Temple's inequality by Wick ordering in two dimensions

(a) A particle in two dimensions has H = −∇² + V with V = x²y² + y⁴/5 + 4x² + y² (ħ²/2m = 1). E₀ is its lowest energy. Enclose E₀ from the mean and variance of H in a Gaussian.
(b) As in (a), with V = x²y² + y⁴ + 4x² + y².

Bounds are rounded outwards (lower ones down, upper ones up), and energy variances are rounded up. Gaps and percentages come from the rounded numbers as printed.

(a) The ground state is unchanged by every reversal of coordinates that keeps V; let E₁ be the next such level. With V₀ = 4x² + 9y²/4,
  V − V₀ = (1/5)(y² − 25/8)² + x²y² − 125/64
V₀'s first such excited state is the one that grows as y² times its Gaussian, at 2 + 3/2 + 3 + 3 = 19/2, so E₁ ≥ 19/2 − 125/64 > 15/2 = ρ. If E₁ ≥ ρ, then (H − E₀)(H − ρ) ≥ 0, so a state of mean energy η < ρ and variance σ² gives Temple's bounds η − σ²/(ρ − η) ≤ E₀ ≤ η.

If a Gaussian φ² gives x the variance α, the Wick powers :x²: = x² − α, :x³: = x³ − 3αx and :x⁴: = x⁴ − 6αx² + 3α² are orthogonal, with ⟨(:xⁿ:)²⟩ = n!αⁿ. Mixed powers are their products. In them, the constant term of Hφ/φ is η and the rest gives σ².

Take φ = e^(−x² − 3y²/4), with variances (1/4, 1/3). Then
  Hφ/φ = x²y² + y⁴/5 − 5y²/4 + 7/2
    = :x²y²: + (1/5):y⁴: + (1/3):x²: − (3/5):y²: + 97/30
  σ² = (1/36) + (1/5)²(8/27) + (1/3)²(1/8) + (3/5)²(2/9) ≤ 0.134
with 60% of that from :y²:. So η = 97/30 and E₀ ≥ 97/30 − 0.134/(15/2 − 97/30) = 61477/19200 > 3.2019.

Take φ = e^(−25x²/24 − 2y²/3), with variances (6/25, 3/8). Then
  Hφ/φ = x²y² + y⁴/5 − 49x²/144 − 7y²/9 + 41/12
    = :x²y²: + (1/5):y⁴: + (5/144):x²: − (79/900):y²: + 3089/960
  σ² = (81/2500) + (1/5)²(243/512) + (5/144)²(72/625) + (79/900)²(9/32) ≤ 0.0537
with 60% of that from :x²y²:. So η = 3089/960 and E₀ ≥ 3089/960 − 0.0537/(15/2 − 3089/960) > 3.2051.

So 3.2051 ≤ E₀ ≤ 3.2178, a gap of 0.40% of the zero-point energy. Numerically (uncertified) E₀ ≈ 3.21345. On the same scale the lower bounds 3.2019 and 3.2051 miss it by 0.36% and 0.26%, and the upper bounds 3.2334 and 3.2178 by 0.62% and 0.14%.

(b) With V₀ = 4x² + 4y²,
  V − V₀ = (y² − 3/2)² + x²y² − 9/4
V₀'s first such excited state is the one that grows as x² times its Gaussian, at 2 + 2 + 4 + 4 = 12, so E₁ ≥ 12 − 9/4 = 39/4 = ρ.

Take φ = e^(−x² − y²), with variances (1/4, 1/4). Then
  Hφ/φ = x²y² + y⁴ − 3y² + 4
    = :x²y²: + :y⁴: + (1/4):x²: − (5/4):y²: + 7/2
  σ² = (1/64) + (3/32) + (1/4)²(1/8) + (5/4)²(1/8) ≤ 0.313
with 62% of that from :y²:. So η = 7/2 and E₀ ≥ 7/2 − 0.313/(39/4 − 7/2) = 10781/3125 > 3.4499.

Take φ = e^(−x² − 7y²/8), with variances (1/4, 2/7). Then
  Hφ/φ = x²y² + y⁴ − 33y²/16 + 15/4
    = :x²y²: + :y⁴: + (2/7):x²: − (11/112):y²: + 1363/392
  σ² = (1/49) + (384/2401) + (2/7)²(1/8) + (11/112)²(8/49) ≤ 0.193
with 83% of that from :y⁴:. So η = 1363/392 and E₀ ≥ 1363/392 − 0.193/(39/4 − 1363/392) > 3.4462.

So 3.4499 ≤ E₀ ≤ 3.4771, a gap of 0.78% of the zero-point energy. Numerically (uncertified) E₀ ≈ 3.46501. On the same scale the lower bounds 3.4499 and 3.4462 miss it by 0.44% and 0.54%, and the upper bounds 3.5000 and 3.4771 by 1.0% and 0.35%.